3-state Potts model on the oblique lattice, with J₁, J₂, J₃, J₅ and J₅′

The infinite oblique lattice consists of the integer points (x, y), with metric R² = 3x² + 2xy + 4y². Each site has one of 3 colours s, and H = Σ J δ(sᵢ, sⱼ), counting each pair once, with couplings labelled by symmetry class.

class | R² | example | pairs per site
1 | 3 | (0,0) to (1,0) | 1
2 | 4 | (0,0) to (0,1) | 1
3 | 5 | (1,0) to (0,1) | 1
5 | 12 | (2,0) to (0,1), no site at its midpoint | 1
5′ | 12 | (0,0) to (2,0), a site at its midpoint | 1

Bound the ground-state energy per site, E₀, for (J₁, J₂, J₃, J₅, J₅′) = (−10, −8, 7, 1, 1) and (12, 2, 2, 2, 1).

With spatial averages P = ⟨δ(sᵢ, sⱼ)⟩, the energy per site is E = J₁P₁ + J₂P₂ + J₃P₃ + J₅P₅ + J₅′P₅′. An inequality that holds in every state of a small cluster can be averaged over all the cluster's symmetry images. That makes it a linear constraint on these moments in any configuration, periodic or not. Below, a, b, c, … are the values on a cluster's sites, in order, and brackets give the classes of their pairs. Each step adds a constraint that the last optimum violates, and minimizes E again. The steps were picked from a wider search, with the final certificate known.

For (−10, −8, 7, 1, 1), E = −10P₁ − 8P₂ + 7P₃ + P₅ + P₅′. Term by term, E ≥ −18 at the moments (P₁, P₂, P₃, P₅, P₅′) = (1, 1, 0, 0, 0).
On the triangle a (0,0), b (1,0), c (0,1) [ab in class 1; ac in 2; bc in 3], weights −1, 1, 1 give ⟨Σ N²⟩ = 3 − 2P₁ − 2P₂ + 2P₃ ≥ 1, or L₁ = 1 − P₁ − P₂ + P₃ ≥ 0. Here N is the total weight of the sites of one colour, and 3 integers with a given sum have the least Σ N² when as equal as possible. It was −1 at the last optimum; now linear programming gives E ≥ −11 at (1, 1, 1, 0, 0).
On the straight row a (0,0), b (1,0), c (2,0) [ab, bc in 1; ac in 5′], weights 1, −1, 1 give ⟨Σ N²⟩ = 3 − 4P₁ + 2P₅′ ≥ 1, or L₂ = 1 − 2P₁ + P₅′ ≥ 0. It was −1; now E ≥ −10 at (1, 1, 1, 0, 1).
On (1,0), (2,0), (0,1) [ab in 1; ac in 3; bc in 5], weights −1, 1, 1 give ⟨Σ N²⟩ = 3 − 2P₁ − 2P₃ + 2P₅ ≥ 1, or L₃ = 1 − P₁ − P₃ + P₅ ≥ 0. It was −1; now E ≥ −19/2 at (1/2, 1, 1/2, 0, 0).
The certificate is E + 19/2 = (15/2)L₁ + L₂ + (1/2)L₃ + (1/2)(1 − P₂) + (1/2)P₅, in which no term is negative. From above, a search of periodic cells suggests colour 1 where x ≡ 0, 1 mod 4; otherwise colour 2 (4-site cell). Per cell 2 of 4, 4 of 4, 2 of 4, 0 of 4 and 0 of 4 pairs are alike, which matches the optimum, so E₀ = −19/2.
Relative to the ordering energy (a uniformly random configuration’s energy minus this one’s), −3 + 19/2 = 13/2, the gap went 131%, 23%, 7.7%, 0, and dropping one constraint reopens it to 115% (L₁), 7.7% (L₂) or 7.7% (L₃). For general couplings the multipliers are (J₃ − J₁ − 2J₅′)/2 on L₁, J₅′ on L₂, (−J₁ − J₃ − 2J₅′)/2 on L₃, (J₁ − 2J₂ − J₃ + 2J₅′)/2 on (1 − P₂) and (J₁ + J₃ + 2J₅ + 2J₅′)/2 on P₅. Varying J₅′ alone, the proof holds for 1/2 ≤ J₅′ ≤ 3/2. Below 1/2 the structure is beaten by colour 1 where y ≡ 0 mod 2; otherwise colour 2 (2-site cell), with moments (1, 0, 0, 0, 1).

For (12, 2, 2, 2, 1), E = 12P₁ + 2P₂ + 2P₃ + 2P₅ + P₅′. With L₁ to L₃, E ≥ 0 at (0, 0, 0, 0, 0).
On a (0,0), b (1,0), c (2,0), d (0,1) [ab, bc in 1; ad in 2; bd in 3; cd in 5; ac in 5′], unit weights give ⟨Σ N²⟩ = 4 + 4P₁ + 2P₂ + 2P₃ + 2P₅ + 2P₅′ ≥ 4+1+1, or L₄ = −1 + 2P₁ + P₂ + P₃ + P₅ + P₅′ ≥ 0. It was −1; now E ≥ 1 at (0, 0, 0, 0, 1).
On the parallelogram a (0,0), b (1,0), c (−1,1), d (0,1) [ab, cd in 1; ad in 2; ac, bd in 3; bc in 5], unit weights give ⟨Σ N²⟩ = 4 + 4P₁ + 2P₂ + 4P₃ + 2P₅ ≥ 4+1+1, or L₅ = −1 + 2P₁ + P₂ + 2P₃ + P₅ ≥ 0. It was −1; now E ≥ 3/2 at (0, 0, 1/2, 0, 1/2).
The certificate is E − 3/2 = L₄ + (1/2)L₅ + 9P₁ + (1/2)P₂ + (1/2)P₅. Take colour 1 where x − y ≡ 0 mod 4; colour 2 for 2; otherwise colour 3 (4-site cell). Per cell 0 of 4, 0 of 4, 2 of 4, 0 of 4 and 2 of 4 pairs are alike, which matches the optimum, so E₀ = 3/2.
Relative to the ordering energy, 19/3 − 3/2 = 29/6, the gap went 31%, 10%, 0, and dropping one constraint reopens it to 10% (L₄) or 10% (L₅). The simpler choice of colour 1 where x + y ≡ 0 mod 3; colour 2 for 2; otherwise colour 3 (3-site cell) has moments (0, 0, 1, 0, 0), so the certificate's nonzero term is L₅ = 1, and it lies (1/2)·1 = 1/2 above the lower bound.

The searches whose results were kept took 0.2 s.